Five neutrons in the 0i13/2 shell with a delta force: bounds on the lowest I = 7/2 level

Five neutrons occupy one j = 13/2 orbit, a finite basis of 14 states, as in the simplest model of ¹⁸⁷Pb on a ¹⁸²Pb core. In MeV,
H = −2 n₀ − 0.49 n₂ − 0.27 n₄ − 0.17 n₆ − 0.12 n₈ − 0.08 n₁₀ − 0.05 n₁₂,
where n_J counts the pairs of angular momentum J = 0, 2, …, 12. The pair energies are those of an attractive contact force, scaled and rounded. Bound E, the lowest of the five levels with total spin I = 7/2.

Bounds are rounded outwards (lower ones down, upper ones up), and the certificate's collected terms down. Gaps and percentages come from the printed numbers.

⟨H⟩ depends only on the mean n_J ≥ 0, so minimizing it under any conditions that every state obeys bounds E from below. There are 5·4/2 = 10 pairs, so E ≥ 10·(−2) = −20. Written as a sum over pairs, I² fixes X = 6 n₂ + 20 n₄ + 42 n₆ + 72 n₈ + 110 n₁₀ + 156 n₁₂ at I(I + 1) + 5·3·j(j + 1) = 63/4 + 2925/4 = 747. These sum rules give −10.67, at n₀ = 271/52 and n₁₂ = 249/52.

The square of the rank-k multipole operator (k = 2, …, 13) can't be negative. Recoupled into pairs, it is G_k = 5 + 2 Σ R_k(J) n_J ≥ 0, with R_k(J) = −14{13/2 13/2 J; 13/2 13/2 k} (a 6j symbol). With v particles unpaired (the seniority), the quasi-spin Casimir gives n₀ = (5 − v)(11 − v)/28. The levels divide into 1 with v = 3 and 4 with v = 5, so n₀ ≤ 4/7.

Of these 13 inequalities the minimum violates seven. Each step imposes the violated one that raises the bound most. Only the closest runners-up are named, and bounds come from the unrounded minima.
1. Imposing n₀ ≤ 4/7 gives E ≥ −3.74, at n₀ = 4/7, n₂ ≈ 4.83 and n₁₂ ≈ 4.60. In its place, G₁₃ (which was −5.4) would give −5.70, G₃ (which was −8.8) would give −6.53 and G₇ (which was −6.5) would give −7.23.
2. G₃ = 5 − (48620 n₀ + 31603 n₂ + 2105 n₄ − 19994 n₆ − 16654 n₈ + 10725 n₁₀ + 17303 n₁₂)/24310 is −5.7 there. Imposing G₃ ≥ 0 gives E ≥ −3.16, at n₀ = 4/7, n₂ ≈ 2.979, n₈ ≈ 3.298 and n₁₂ ≈ 3.152. In its place, G₁₃ (which was −2.4) would give −3.17 and G₅ (which was −1.9) would give −3.60.
3. G₅ = 5 − (184756 n₀ + 39083 n₂ − 81415 n₄ − 2886 n₆ + 64614 n₈ − 60159 n₁₀ + 73931 n₁₂)/92378 is −2.23 there. Imposing G₅ ≥ 0 gives E ≥ −3.11, at n₀ = 4/7, n₂ ≈ 2.61, n₆ ≈ 2.82, n₁₀ ≈ 0.250 and n₁₂ ≈ 3.75. In its place, G₁₃ (which was −0.042) would give −3.15.
Now all 13 hold. For a certificate, subtract the conditions with rounded multipliers, collect terms, and give all 10 pairs the lowest coefficient:
H ≥ H − 1.354 (4/7 − n₀) − 0.09547 G₃ − 0.04632 G₅ − 0.002675 (X − 747)
≥ 0.5155 − 0.3625 n₀ − 0.3624 n₂ − 0.3561 n₄ − 0.3624 n₆ − 0.3457 n₈ − 0.3623 n₁₀ − 0.3623 n₁₂
≥ 0.5155 − 10·0.3625 ≥ −3.11.
Leaving out one group at a time, the linear program falls to −4.94 without seniority and to −3.74 without the odd-rank G_k, and can spare the even-rank G_k.

Trial states in this sector bound E from above. One of greatest G₂, with n_J ≈ 0.09, 1.51, 1.80, 1.01, 1.91, 1.11, 2.56, gives E ≤ −2.01. The best I = 7/2 vector in 93 determinants (40 ms), with n_J ≈ 0.57, 0.59, 1.50, 1.25, 1.68, 3.23, 1.19, gives E ≤ −2.56. (The state of seniority 3 does as well, to two decimals.) The best vector's excess of 0.55 MeV over −3.11 comes from the certificate's terms (multiplier times value in the unrounded state), led by 0.09547·2.88 for G₃ (50%), 0.04632·4.95 for G₅ (42%) and 0.0168·1.68 for n₈ (5%).

For O of the form a†a†a† (T1) or a†a†a (T2), the three-body terms of O†O + OO† ≥ 0 cancel, which leaves 34 matrix conditions on the n_J, of size ≤ 7. Step 3 violates 15, above all T2 at rank 7/2. That one implies −106 n₀ − 32 n₂ + 147 n₄ + 47 n₆ − 25 n₈ + 120 n₁₀ − 59 n₁₂ ≥ 0, where step 3 has −203, and this cut alone gives −3.04. With all 34, a minimum (uncertified) has n_J ≈ 0.57, 1.90, 0.95, 1.51, 1.04, 1.07, 2.95.
conditions | E ≥ | gap | time
sum rules | −10.67 | 803% | <1 ms
linear program | −3.11 | 54% | 1 ms
+ T1 | −3.11 | 54% | 20 ms
+ T2 | −2.95 | 39% | 60 ms
Gaps to the upper bound are shares of the 1.01 MeV of binding below −1.55, the mean energy of all states. So −2.95 ≤ E ≤ −2.56 MeV, with the lower bound from the T2 row, whose own certificate isn't printed.

Nearby spins have these numbers of levels, two lower bounds and upper bound.
I | levels | linear program | + T1, T2 | E ≤
1/2 | 1 | −2.36 | −2.15 | −1.75
3/2 | 3 | −3.14 | −2.98 | −2.47
5/2 | 5 | −3.13 | −2.97 | −2.52
7/2 | 5 | −3.11 | −2.95 | −2.56
9/2 | 7 | −3.09 | −2.93 | −2.71
11/2 | 7 | −3.06 | −2.91 | −2.85
13/2 | 8 | −4.18 | −4.11 | −4.00
15/2 | 8 | −2.98 | −2.84 | −2.65
The ground state lies at or below −4.00. Run on all 22 possible spins, listed or not, the linear program proves that it has I = 13/2, the least bound among the rest being −3.14 at I = 3/2.